BeB⁸⁺ at a bond length of 2.5, 4fσ state: a lower bound for an excited state, by cutting at its nodes

An electron moves around two fixed nuclei on the z axis: A, of charge 5, at z = −1.25, and B, of charge 4, at z = 1.25. The boron nucleus is A, not B. The electron's distances are a from A and b from B. In atomic units, without the constant Coulomb energy between A and B,
  H = −∇²/2 + V, with V = −5/a − 4/b.
Use the prolate spheroidal coordinates λ = 2(a + b)/5 and μ = 2(a − b)/5, and let p = λ² − μ², so that λ ≥ 1, −1 ≤ μ ≤ 1 and V = 4μ/(5p) − 36λ/(5p). The eigenfunctions with angular momentum 0 about the axis can be taken to be a function of λ times a function of μ. E is the energy of the one with no nodes in λ and three nodes in μ, named here by its united-atom limit. Numerically, E ≈ −3.81969 (computed). The task is to prove E ≥ −3.83 without a basis set.

On functions of λ and μ, 3.125p(H + 3.83) acts as the sum of
  L = −(λ² − 1)∂²/∂λ² − 2λ∂/∂λ + 11.96875λ² − 22.5λ and
  M = −(1 − μ²)∂²/∂μ² + 2μ∂/∂μ + 2.5μ − 11.96875μ².
Let F be L's eigenvalue with no nodes, and G be M's with three nodes. If −3.83 is replaced by a higher energy, F + G falls, because p > 0, and it vanishes at E. So the claim is that F + G ≥ 0. Numerically F ≈ −6.3032 and G ≈ 6.3373, so the two lower bounds can afford to lose 0.0341 between them.

To bound an eigenvalue with n nodes, cut the range at any n points. Vanishing there is n conditions, so by the min–max principle the eigenvalue is at least the lowest of the pieces' own lowest eigenvalues, for functions that vanish at the cuts. Nothing is lost if the cuts are at the true nodes. By Barta's inequality, a piece's lowest eigenvalue is at least the infimum of w = Lφ/φ, or Mφ/φ, for any smooth φ that is positive inside it. Take φ to be exp(−S) times a factor that vanishes at the cuts, with separate coefficients in S on each piece. Each round works on one variable, and first tries moving its cuts, if any are free to move. If there are none, or that wins back too little of the loss, it adds a term instead. The terms to try are drawn at random from a short list, with some constants sized from the computed mean of λ. They are judged by the total over the pieces, since moving the cuts can share out a gain. Optimized values are only computed. The losses come from the printed numbers, as does the final percentage, which is rounded up.

λ needs no cut.
On λ ≥ 1, with φ = exp(−αλ),
  w = −α²(λ² − 1) + (2α − 22.5)λ + 11.96875λ².
The best choice is α ≈ 2.18, for which inf w ≈ −6.65.

First cut μ at the nodes of the united atom's spherical harmonic, μ = −0.77, 0 and 0.77.
On −1 ≤ μ ≤ −0.77, with φ = (−0.77 − μ) exp(−αμ),
  w = −α²(1 − μ²) + (2.5 − 2α)μ − 11.96875μ² − 2α(1 − μ²)/(−0.77 − μ) − 2μ/(−0.77 − μ).
The best choice is α ≈ 1.89, for which inf w ≈ −2.0.
On −0.77 ≤ μ ≤ 0, with φ = −μ(0.77 + μ) exp(−αμ),
  w = −α²(1 − μ²) + (2.5 − 2α)μ − 11.96875μ² + (−2 + 1.54μ + 6μ²)/(μ(0.77 + μ)) − 2α(1 − μ²)(−0.77 − 2μ)/(μ(0.77 + μ)).
The best choice is α ≈ 1.24, for which inf w ≈ 8.4.
On 0 ≤ μ ≤ 0.77, with φ = μ(0.77 − μ) exp(−αμ),
  w = −α²(1 − μ²) + (2.5 − 2α)μ − 11.96875μ² − (−2 − 1.54μ + 6μ²)/(μ(0.77 − μ)) + 2α(1 − μ²)(0.77 − 2μ)/(μ(0.77 − μ)).
The best choice is α ≈ −1.05, for which inf w ≈ 10.5.
On 0.77 ≤ μ ≤ 1, with φ = (μ − 0.77) exp(−αμ),
  w = −α²(1 − μ²) + (2.5 − 2α)μ − 11.96875μ² + 2α(1 − μ²)/(μ − 0.77) + 2μ/(μ − 0.77).
The best choice is α ≈ −1.89, for which inf w ≈ 3.0.

Round 1. The bounds lose 0.35 on F and 8.3 on G, so work on G. The lowest piece is −1 ≤ μ ≤ −0.77. A piece's level rises as it shrinks, so adjust the cuts numerically, towards equal bounds. This stalls partway. Rounded, the new cuts are at μ = −0.8141, 0.0004 and 0.8159, and inf w on the pieces is 1.1, 4.7, 7.5 and 6.2.

Round 2. The bounds lose 0.35 on F and 5.2 on G, so work on G. An attempt to move the cuts stalls far from equal bounds. The piece whose bound is furthest below its own computed level is −0.8141 ≤ μ ≤ 0.0004, where the best S is about 1.227μ, for which w is 4.7, 5.8, 6.8, 7.1 and 6.8 at μ = −0.77, −0.59, −0.41, −0.23 and −0.06. Try another term in S:
  term | inf w on each piece
  ln(1 + μ²) | 1.3, 6.3, 8.5, 6.2
  ln(2 − μ) | 1.3, 6.2, 8.5, 6.2
  ln(2 + μ) | 1.3, 6.1, 8.5, 6.2
Keep ln(2 − μ), whose unrounded total is as high as any, so that S = αμ + β ln(2 − μ).

Round 3. The bounds lose 0.35 on F and 5.0 on G, so work on G. The lowest piece is −1 ≤ μ ≤ −0.8141. A piece's level rises as it shrinks, so adjust the cuts numerically, towards equal bounds. Rounded, the new cuts are at μ = −0.8609, −0.1415 and 0.8164, and inf w on the pieces is 6.281, 6.291, 6.286 and 6.287.

Round 4. The bounds lose 0.35 on F and 0.056 on G, so work on F. The best S is about 2.18λ, for which w is −6.28, −6.63, −5.89, 4.33 and 59.31 at λ = 1.03, 1.21, 1.58, 2.49 and 4.28. Try another term in S:
  term | inf w
  ln(2 + λ) | −6.4370
  ln(1 + λ) | −6.3520
  ln(λ) | −6.3329
  1/(1 + λ) | −6.3185
  λ² | not tried, as it would send w to −∞ for large λ
Keep 1/(1 + λ), so that S = αλ + β/(1 + λ).

Round 5. The bounds lose 0.015 on F and 0.056 on G, so work on G. An attempt to move the cuts gains little. The piece whose bound is furthest below its own computed level is −0.8609 ≤ μ ≤ −0.1415, where the best S is about 3.57865μ + 4.7 ln(2 − μ), for which w is 6.359, 6.351, 6.293, 6.462 and 9.415 at μ = −0.82, −0.67, −0.5, −0.34 and −0.2. Try another term in S:
  term | inf w on each piece
  1/(2 − μ) | 6.286, 6.363, 6.303, 6.290
  1/(2 + μ) | 6.286, 6.350, 6.288, 6.290
  μ³ | 6.286, 6.356, 6.286, 6.290
Keep 1/(2 − μ), which has the highest total, so that S = αμ + β ln(2 − μ) + γ/(2 − μ).

Round 6. The bounds lose 0.015 on F and 0.051 on G, so work on G. The lowest piece is −1 ≤ μ ≤ −0.8609. A piece's level rises as it shrinks, so adjust the cuts numerically, towards equal bounds. Rounded, the new cuts are at μ = −0.8611, −0.1398 and 0.8167, and inf w on the pieces is 6.3153, 6.3141, 6.3146 and 6.3147.

Round 7. The bounds lose 0.015 on F and 0.023 on G, so work on G. An attempt to move the cuts gains little. The piece whose bound is furthest below its own computed level is −0.1398 ≤ μ ≤ 0.8167, where the best S is about 0.78215μ + 3.88 ln(2 − μ) + 1.5/(2 − μ), for which w is 13.359, 6.398, 6.327, 6.328 and 6.344 at μ = −0.1, 0.1, 0.3, 0.5 and 0.7. Try another term in S:
  term | inf w on each piece
  1/(2 + μ) | 6.3155, 6.3179, 6.3421, 6.3152
  μ² | 6.3155, 6.3193, 6.3346, 6.3152
  μ⁴ | 6.3155, 6.3186, 6.3218, 6.3152
Keep 1/(2 + μ), which has the highest total, so that S = αμ + β ln(2 − μ) + γ/(2 − μ) + δ/(2 + μ).

Round 8. The bounds lose 0.015 on F and 0.022 on G, so work on G. The lowest piece is 0.8167 ≤ μ ≤ 1. A piece's level rises as it shrinks, so adjust the cuts numerically, towards equal bounds. Rounded, the new cuts are at μ = −0.86118, −0.14052 and 0.81685, and inf w on the pieces is 6.3270, 6.3281, 6.3277 and 6.3275.

The bounds are now about −6.3185 and 6.3270, whose sum is safely positive. So it is enough to prove F ≥ −6.323 and G ≥ 6.323. On each piece, try subsets of the terms, and keep the fewest that leave room for rounding. Round their coefficients one at a time, optimizing the rest again. With these rounded coefficients, each piece's inequality is one for a polynomial on an interval, and is proved by Bernstein subdivision:
  λ ≥ 1: φ = exp(−S) with S = 2.956λ + 3.4/(1 + λ) gives w ≥ −6.323
  −1 ≤ μ ≤ −0.86118: φ = (−0.86118 − μ) exp(−S) with S = 23.8/(2 − μ) − 0.55/(2 + μ) gives w ≥ 6.323
  −0.86118 ≤ μ ≤ −0.14052: φ = (0.86118 + μ)(−0.14052 − μ) exp(−S) with S = 6.5173μ + 19.5 ln(2 − μ) + 19/(2 − μ) + 0.1/(2 + μ) gives w ≥ 6.323
  −0.14052 ≤ μ ≤ 0.81685: φ = (0.81685 − μ)(0.14052 + μ) exp(−S) with S = 2.954μ + 8.1 ln(2 − μ) + 4/(2 − μ) + 3/(2 + μ) gives w ≥ 6.323
  0.81685 ≤ μ ≤ 1: φ = (μ − 0.81685) exp(−S) with S = 1.877 ln(2 − μ) + 0.55/(2 − μ) + 10/(2 + μ) gives w ≥ 6.323
Hence F + G ≥ 0, and E ≥ −3.83, which is within 0.27% of the computed E.